A Delsarte–Yudin test of the axes through an extended cyclic code of length 16 and dimension 11 over GF(2) as a ground state of exp(−r²) on ℝP¹⁵

N = 1024 undirected axes in ℝ¹⁶ act as classical particles. Two at an angle θ have the distance r = sin θ. The energy E sums exp(−r²) over all 523776 pairs, and E₀ is its minimum. The candidate is the axes through the sequences of length 15 over GF(2) that obey the linear recurrence with characteristic polynomial z¹¹ + z¹⁰ + z⁹ + z⁸ + z⁶ + z⁴ + z³ + 1, each followed by its sum, with each symbol replaced by ±1 and the whole vector normalized.

Bounds are rounded outwards (lower ones down, upper ones up). Unlike other decimals, differences from a bound (also as percentages) use its printed value.

Words that differ in w places have the inner product 1 − (1/8)w. The code is linear, and listing it gives each word's partners as 140 at w = 4, 448 at w = 6, 870 at w = 8, 448 at w = 10, 140 at w = 12, 1 at w = 16. Opposite points share an axis, so the counts at ± each inner product are added and halved.

With t = cos²θ, a pair has f(t) = exp(t − 1). The zonal polynomials of ℝP¹⁵ are P₁ = (16t − 1)/15, P₂ = (120t² − 36t + 1)/85, P₃ = (704t³ − 440t² + 60t − 1)/323, P₄ = (18304t⁴ − 18304t³ + 5280t² − 440t + 5)/4845, … Decimals are calculated from unrounded values, and then rounded.
t | partners n | f | P₁ | P₂ | P₃ | P₄
0 | 435 | 0.36787944 | −1/15 | 1/85 | −1/323 | 1/969
1/16 | 448 | 0.39160563 | 0 | −5/544 | 77/20672 | −207/165376
1/4 | 140 | 0.47236655 | 1/5 | −1/170 | −5/646 | 7/3230
So E/N = ½ Σ n f = 200.7991. The candidate's structure factors S_k = 1 + Σ n P_k are S₁ = 0, S₂ = 20/17, S₃ = 77/323, S₄ = 3079/2584, so it's a 1-design. Any configuration's S_k are sums of squares, and for h = Σ c_k P_k,
2E/N = 1024c₀ − h(1) + Σ n (f − h) + Σ_(k≥1) c_k S_k.
A bound needs h ≤ f and c₁, c₂, … ≥ 0.

Interpolating f at its own 0, 1/16, 1/16, 1/4, 1/4 gives Newton coefficients 0.36787944, 0.37961897, 0.19178654, 0.06739918, 0.017385128, and h = 0.39296118 + 0.40311399 P₁ + 0.16141036 P₂ + 0.035908463 P₃ + 0.0046017781 P₄. It proves E₀/N ≥ 200.6971, and misses the candidate by (c₂S₂ + c₃S₃ + c₄S₄)/2 ≈ 0.102.

In an ideal 3-design, the 1023 partners would have Σt = 63, Σt² = 29/3, Σt³ = 5/3. Gauss quadrature puts them at the roots of 6660t² − 1233t + 13, that is at 0.0112, 0.1739, with weights 706.33, 316.67. Let h touch f nearby. The divided differences of f at 1/50, 1/50, 4/23, 4/23 are
order 0: 0.3753111, 0.3753111, 0.43775891, 0.43775891
order 1: 0.3753111, 0.40573436, 0.43775891
order 2: 0.19766525, 0.20806911
order 3: 0.067595709
Newton's products expand as
t − 1/50 = 17/400 + (15/16) P₁
(t − 1/50)² = 499/60000 + (39/160) P₁ + (17/24) P₂
(t − 1/50)²(t − 4/23) = 4229/5520000 + (172503/4048000) P₁ + (32147/110400) P₂ + (323/704) P₃
So h = 0.39295752 + 0.40291561 P₁ + 0.15969585 P₂ + 0.031013372 P₃. The slack f − h = (t − 1/50)²(t − 4/23)² f⁽⁴⁾(ξ)/24 is nonnegative, like every derivative of f. Hence E₀/N ≥ (1024c₀ − h(1))/2 ≈ (1024 × 0.39295752 − 0.98658235)/2, and
200.7009 ≤ E₀/N ≤ 200.7991.

These bounds differ by 0.0982, which is 49% of the 0.201 saved over random positions. Of the slack, under 0.1% comes from t = 0, 0.1% from t = 1/16, 0.4% from t = 1/4, 95.7% from S₂ and 3.8% from S₃.

Lower degrees give 200.12 (degree 1, contacts at 0.062) and 200.69 (degree 2, contacts at 0, 0.153).